Delsarte–Yudin bounds for 84 axes on ℝP⁶ with the Coulomb repulsion 1/r

N = 84 undirected axes in ℝ⁷ act as classical particles. Two at an angle θ have the distance r = sin θ. The energy E sums 1/r over all 3486 pairs, and E₀ is its minimum.

Bounds are rounded outwards (lower ones down, upper ones up). Gaps come from the printed bounds, and shares of the gap are rounded so that they add up.

With t = cos²θ, a pair has f(t) = 1/(1 − t)^(1/2). The zonal polynomials of ℝP⁶ are P₁ = (7t − 1)/6, P₂ = (33t² − 18t + 1)/16, P₃ = (143t³ − 143t² + 33t − 1)/32, P₄ = (4199t⁴ − 6188t³ + 2730t² − 364t + 7)/384, … By the addition theorem, each structure factor S_k = 1 + (1/42) Σ_pairs P_k(t) is a sum of squares. For h = Σ c_k P_k,
E = 3528 c₀ − 42 h(1) + Σ_pairs (f − h) + 42 Σ_(k≥1) c_k S_k,
so E₀ ≥ 3528 c₀ − 42 h(1) if h ≤ f and c₁, c₂, … ≥ 0.

Where should h touch f? The uniform moments are ⟨t^j⟩ = 1/7, 1/21, 5/231, … If S₁ to S_m vanished, a particle's 83 partners would have Σ t^j = 84⟨t^j⟩ − 1 = 11, 3, 9/11, … up to j = m. Rule m, the Gauss or Radau quadrature for these sums, puts w partners at each root t of a polynomial. As f's derivatives are nonnegative, its Hermite interpolant there is an h ≤ f. Each has c_k ≥ 0, and proves E₀ ≥ 42 Σ w f. The last column is the rule's own 1 + Σ w P_(m+1)(t), which no real configuration can make negative. All entries are calculated from the unrounded t and w.
m | polynomial | t (w) | f(t) | lower bound | S_(m+1)
1 | 83t − 11 | 0.133 (83) | 1.074 | 3742.8 | −3.2
2 | t(11t − 3) | 0 (42.67), 3/11 (40.33) | 1.000, 1.173 | 3778.39 | 0
The rule for m = 3 is the same. Rule 2 has S₄ = 2.7, S₅ = −0.12, S₆ = 1.3, S₇ = 1.1, S₈ = 0.98.

For an explicit h of degree 2, round the nodes to 0, 0.25, 0.25 (doubled where h is tangent). Calculated unrounded and shown to 5 decimals, f's divided differences are
order 0: 1, 1.1547, 1.1547
order 1: 0.6188, 0.7698
order 2: 0.60399
h = 1 + 0.6188t + 0.60399t(t − 0.25)
= 1 + 0.4678t + 0.60399t²
= 1.09559 + 0.68336 P₁ + 0.29285 P₂.
Here f − h = t(t − 0.25)² f⁽³⁾(ξ)/6 ≥ 0, h(1) = 2.0718 and E₀ ≥ 3778.2.

Rule 2 violates S₅ ≥ 0. Linear programs go further, with h ≤ f proved in interval arithmetic.
degree | k > 2 held at S_k ≈ 0 | nearest shells t (w) with w ≥ 0.01, uncertified | lower bound | next S_k ≤ −0.002 (k ≤ 14) | seconds
5 | 5 | 0.003 (43.58), 0.276 (39.42) | 3778.60 | – | 0.05

The best of 1000 numerical descents has, numerically, 15 kinds of site, with t from 0 to 0.358. Its verified energy gives 3778.60 ≤ E₀ ≤ 3779.66. Random positions average 3850.17, so the correlation energy (the amount that the upper bound saves) is 70.51. Relative to the correlation energy, the gap is 52% at degree 1, 1.8% at 2 and 1.5% at 5.

Of the remaining gap of 1.06, Σ (f − h) supplies 60.7% (all shares are uncertified, and from unrounded values). Here the trial's pairs are assigned to the relaxed optimum's nearest shell in t:
r | partners, relaxed | partners, trial | share of gap
0.851 | 39.4 | 39.17 | 52.2%
0.999 | 43.6 | 43.83 | 8.5%
The S_k supply 39.3%. Forbidding P_k at degree 5 adds the last column to the relative gap. A 0 means zero within the solvers' tolerance.
k | c_k | relaxed S_k | trial S_k | share of gap | loss
1 | 0.689 | 0 | 0.00032 | 0.9% | 364%
2 | 0.302 | 0 | 0.0055 | 6.6% | 47%
3 | 0 | 0.041 | 0.18 | 0% | 0
4 | 0 | 2.6 | 2.3 | 0% | 0
5 | 0.0426 | 0 | 0.19 | 31.8% | 0.30%

No slack term can exceed the gap, so a ground state has every r ≥ 0.33 (by interval bounds on the last f − h; the trial's least is 0.801) and S₁ ≤ 1.06/(42c₁) ≤ 0.037.